Bosons with three-body repulsion on the chain of linked triangles at filling 1/2

Each site of the infinite chain of linked triangles (each triangle has a base AA and a tip B, and a link joins each base to the next) holds any number of bosons, n = b†b. An A site (2/3 of all) has 1 tip bond, 1 base bond and 1 link bond, and a B site has 2 tip bonds.
H = −Σ_tip K_ij − 2 Σ_base K_ij − ¼ Σ_link K_ij + Σ u_i, with K_ij = b_i†b_j + h.c. and u = −¾n(n − 1) + (5/3)n(n − 1)(n − 2).
Bound e, the lowest energy per site at mean density ⟨n⟩ = 1/2.

Bounds and percentage ranges are rounded outwards (lower ends down, upper ends up). Gaps and other percentages come from the printed numbers.

Anderson's bound writes H as a sum of overlapping cluster Hamiltonians h, each at least its lowest level. A chemical potential handles the density: replacing u by v = u + 3n shifts e by 1.5. Each h conserves N = Σ n, so small N can be diagonalized (levels at or near the minimum are rounded down, to certified floors). For the tail of large N, h is bounded by a sum of one-site floors, since ±K_ij ≤ n_i + n_j.
A tip bond, from A to B, has h = −K₁₂ + (4/13)v₁ + ½v₂. On |0, 2⟩, |1, 1⟩, |2, 0⟩ it is [9/4, −√2, 0; −√2, 63/26, −√2; 0, −√2, 18/13]. For N = 0…4 the lowest levels are 0, 0.1708, 0.0363, 0.4168, 1.3333. For whole n the floor is (20/39)n³ − (23/13)n² + (46/39)n ≥ 3n − 98/13 on A and (5/6)n³ − 2.875n² + (61/24)n ≥ 3n − 5.75 on B, so h ≥ 3N − 691/52, which is at least 1.71153 from N = 5 on.
A base bond has h = −2K₁₂ + (8/13)(v₁ + v₂). On |1, 1⟩, |2, 0⟩ (symmetrized) it is [48/13, −4; −4, 36/13]. For N = 0…4 the lowest levels are 0, −0.1538, −0.79577, −0.6395, 0.5431. For whole n the floor is (40/39)n³ − (46/13)n² + (92/39)n ≥ 5n − 157/13 on each end, so h ≥ 5N − 314/13, which is at least 0.84615 from N = 5 on.
A link bond has 1/8 times the h of a base bond.
So e ≥ −1.5 + 2/3 × 0 + 1/3 × (−0.79577) + 1/3 × (−0.09948) ≥ −1.7985.

For the star of bonds around an A site, let h be 0.69u + 2.01n at the centre, plus 0.5u + 1.585n − K for its tip neighbour, plus 0.28u + 1.06n − K for its base neighbour, plus 0.03u + 0.1n − 0.125K for its link neighbour. For N = 0…5 the lowest levels are 0, 0.0507, −0.00083, −0.0003, 0.0251, 0.1547, and none is below 0.4271 from there to N = 10. For whole n the floor is 1.15n³ − 3.9675n² + 2.7025n ≥ 1.5n − 4.265 on the centre, (5/6)n³ − 2.875n² + (197/75)n ≥ 1.5n − 2.58 on one tip, (7/15)n³ − 1.61n² + (361/300)n ≥ 1.5n − 3.3 on one tip and 0.05n³ − 0.1725n² + 0.0975n ≥ 1.5n − 5.17 on one tip, so h ≥ 1.5N − 15.315, which is at least 1.185 from N = 11 on. The stars add up to H with u replaced by u + 3.17n, so e ≥ −1.585 + 2/3 × (−0.00083) ≥ −1.5856.

Trial states bound e from above. The best Gutzwiller product of one-site states that was found has probabilities P(0), P(1), … ≈ 0.537, 0.335, 0.121, 0.007, <0.001, … with |⟨b⟩| = 0.76 on A, and 0.744, 0.213, 0.042, 0.001, <0.001, … with |⟨b⟩| = 0.54 on B. From its unrounded amplitudes, on-site energy −0.111 and hopping −1.42438 give e ≤ −1.5353. Products of clusters of 2 and 1 sites, holding all the base bonds, give −1.5465. Matrix-product states of bond dimension 2, 4, 8 and 12 give −1.5549, −1.5652, −1.5656 and −1.5657.

In the table, a cluster's bonds first have equal weights within a class, each with its share of its ends. Then each u, n and bond gets its own weight. The chemical potential is optimized for every entry. Sectors up to the listed N (lower for a row's smaller clusters) are certified one by one, on symmetric states, which hold the lowest level by Perron–Frobenius. A double star is a bond and every bond that touches it. A star's rim is the bonds among its tips. 'With all neighbours' adds every adjacent site, and all bonds among them. A ball of radius 2 has the sites within two steps of one, and their bonds. An asterisk means that the tail's floor is reached, so a higher N could do better. Gaps from the reweighted bounds to −1.5657 are relative to T = 1.43, the size of the hopping energy in the matrix-product state.
clusters | sites | N ≤ | states in the largest sector | e ≥ (equal) | e ≥ (reweighted) | gap | seconds
bonds | 2, 2, 2 | 24 | 25 | −1.7966 | −1.6553 | 6.3% | 0.2
triangles + link bonds | 3, 2 | 8 | 25 | −1.6289 | −1.6197 | 3.8% | 0.09
stars | 4, 3 | 10 | 286 | −1.6731 | −1.5854 | 1.4% | 0.4
stars with their rims | 4, 3 | 10 | 286 | −1.6013 | −1.5849 | 1.3% | 0.4
triangles with all neighbours | 5 | 16 | 2445 | −1.5812 | −1.5792 | 0.94% | 1
double stars | 4, 5, 6 | 15 | 7752 | −1.5940 | −1.5773 | 0.81% | 3
bonds with all neighbours | 4, 5, 6 | 15 | 7752 | −1.5847 | −1.5770 | 0.79% | 3
balls of radius 2 | 7, 5 | 17 | 100947 | −1.5804 | −1.5741* | 0.59% | 230

For the balls of radius 2, leaving the weights of n, of u or of the bonds unoptimized gives −1.5772, −1.5759 or −1.5780. With all weights free, also making equivalent sites agree on every P(n) up to n = 4 is inconclusive, as that search ended with a weaker bound. Thus −1.5741 ≤ e ≤ −1.5657, and the Gutzwiller bound is too high by 2.1% to 2.8% of T.

With the hopping scaled by s, using reweighted triangles with all neighbours:
s | e ≥ | Gutzwiller e ≤ | its largest |⟨b⟩|
1/4 | −0.5492 | −0.5051 | 0.71
1/2 | −0.8737 | −0.8330 | 0.75
3/4 | −1.2225 | −1.1810 | 0.76
5/4 | −1.9398 | −1.8927 | 0.76
3/2 | −2.3026 | −2.2518 | 0.77
2 | −3.0309 | −2.9735 | 0.77
As e is concave in s, the true hopping energy at s = 1 is at least (−3.0309 + 1.5657)/1 = −1.4652 and at most (−1.5657 + 0.8737)/0.5 = −1.384.